Contact forces on a line: energy bounds for AAABC with masses 2 : 1 : 6

Particles on a continuous line, at zero total momentum, have H = Σpᵢ²/2mᵢ − Σgᵢⱼ δ(xᵢ − xⱼ), with ħ = 1, masses m_A = 2, m_B = 1 and m_C = 6, and couplings g_AA = 0, g_AB = 1, g_AC = 0 and g_BC = 2. Like particles are bosons. Bound the bottom E of the spectrum of AAABC, and test its stability.

Bounds given as decimals are rounded outwards (lower ones down, upper ones up), and decimal values of ε down. Percentages come from the printed numbers.

Pairs. If the kinetic energy is shared out as Σaᵢⱼpᵢⱼ², with pᵢⱼ conjugate to xᵢ − xⱼ, each attractive pair contributes at least −g²/4a. With μ the reduced mass, the naive a = 1/(8μ) drops the pairs' overall motion, and Hall and Post's a = (mᵢ + mⱼ)/(2μΣm) does not. Their optimized version also mixes spectators' momenta into each pᵢⱼ (particles are numbered alphabetically). Percentages are gaps to the best upper bound, relative to its size.
The attractive pairs AB and BC get a = (3/16, 7/48) and E ≥ 3 × (−4/3) − 48/7 = −76/7 (235%), or a = (9/52, 49/156) and E ≥ 3 × (−13/9) − 156/49 ≥ −7.518 (132%). With p₁₄ = (p₁ − p₄)/2 − (7/29)(p₂ + p₃) − (57/203)p₅ and p₄₅ = (p₄ − p₅)/2 − (23/132)(p₁ + p₂ + p₃), the shares can be a = (0.4532, 0.5179), rounded down, and E ≥ −3.586 (11%).

Orderings. Cut space into the orderings of the particles, and split each contact's g into shares y and y′ for the two orderings that meet there. In one ordering, give the particles numbers u that step up by y from left to right. Completing the squares |∂ᵢΨ + 2mᵢuᵢΨ|², with Σmu shifted to 0, absorbs those shares and leaves the energy ε = −2[Σmu² − (Σmu)²/Σm], so E ≥ min ε. One choice is y = g/2. Another is Barta's, 2mᵢuᵢ = −∂ᵢ ln ψ for ψ = exp(−Σκᵢⱼ|xᵢ − xⱼ|) with κ = μg, and then ε is ψ's local energy. Mirror images are counted together.
Here κ = 0 (AA), 2/3 (AB), 0 (AC) and 12/7 (BC).
ordering | ε for y = g/2 | 2mu from ψ | its ε
AAABC | −177/13 | −2/3, −2/3, −2/3, 2/7, 12/7 | −13/21
AAACB | −24/13 | −2/3, −2/3, −2/3, −12/7, 26/7 | −157/21
AABAC | −70/13 | −2/3, −2/3, −22/21, 2/3, 12/7 | −71/63
AABCA | −162/13 | −2/3, −2/3, −22/21, 12/7, 2/3 | −71/63
AACAB | −6/13 | −2/3, −2/3, −12/7, −2/3, 26/7 | −157/21
AACBA | −111/13 | −2/3, −2/3, −12/7, 50/21, 2/3 | −215/63
ABAAC | −46/13 | −2/3, −50/21, 2/3, 2/3, 12/7 | −215/63
ABACA | −46/13 | −2/3, −50/21, 2/3, 12/7, 2/3 | −215/63
ACAAB | −6/13 | −2/3, −12/7, −2/3, −2/3, 26/7 | −157/21
BAAAC | −6/13 | −26/7, 2/3, 2/3, 2/3, 12/7 | −157/21
Halving is limited by AAABC, where u = (0, 0, 0, 1/2, 3/2) and E ≥ −2[55/4 − (19/2)²/13] = −177/13 (320%). Barta's choice is limited by AAACB, and gives E ≥ −157/21 (131%).

Best shares. Maximizing min ε, with y + y′ ≥ g at each contact, is a convex problem, whose solution is rounded here. The last column compares its multipliers with the orderings' probabilities in the best one-term trial state, each rounded so that they add up to 1.
ordering | y | ε | probability
AAABC | 0, 0, 0.07, 0.68 | −3.547 | 0.064 / 0.093
AAACB | 0, 0, 0.12, 1.32 | −3.603 | 0.121 / 0.096
AABAC | 0, −0.16, 0.93, −0.07 | −3.513 | 0.058 / 0.079
AABCA | 0, −0.2, 0.9, 0.07 | −3.610 | 0.142 / 0.196
AACAB | 0, 0.07, −0.12, 1.46 | −3.585 | 0.131 / 0.081
AACBA | 0, 0.1, 1.1, −0.46 | −3.536 | 0.170 / 0.196
ABAAC | −0.41, 1.16, 0, −0.06 | −3.582 | 0.051 / 0.052
ABACA | −0.43, 1.2, −0.1, 0.06 | −3.579 | 0.123 / 0.131
ACAAB | 0.04, −0.07, 0, 1.43 | −3.591 | 0.098 / 0.054
BAAAC | 1.41, 0, 0, −0.04 | −3.577 | 0.042 / 0.022
So E ≥ −3.610, and with six decimals in y, E ≥ −3.575 (10%, 0.1 s).

Upper bounds. The state exp(−Σ c × gap between neighbours) is continuous if each rate c depends only on the two groups that the gap separates, and an ordering then has weight Π1/c, as does its mirror image.
Barta's ψ has c = 2/3 (A|AABC), 26/7 (B|AAAC), 12/7 (C|AAAB), 4/3 (AA|ABC), 64/21 (AB|AAC), 50/21 (AC|AAB) and 2 (BC|AAA), and the weighted mean of its ε gives E ≤ −19/7. Rates (1.2, 2.9, 3, 2.2, 3.3, 3.3, 2.8) give −3.168, and a sum of six such terms gives −3.240 (5.4 s).

Result. The same method bounds the fragments, whose energies are the break-up thresholds. For the whole cluster, −3.575 ≤ E ≤ −3.240. The thresholds obey E(AABC) ≥ −2.937, E(ABC) + E(AA) ≥ −2.316, E(AAA) + E(BC) ≥ −1.715 and E(AAAB) ≥ −1.251, and the rest are no lower than the last, so AAABC is stable by at least 0.30.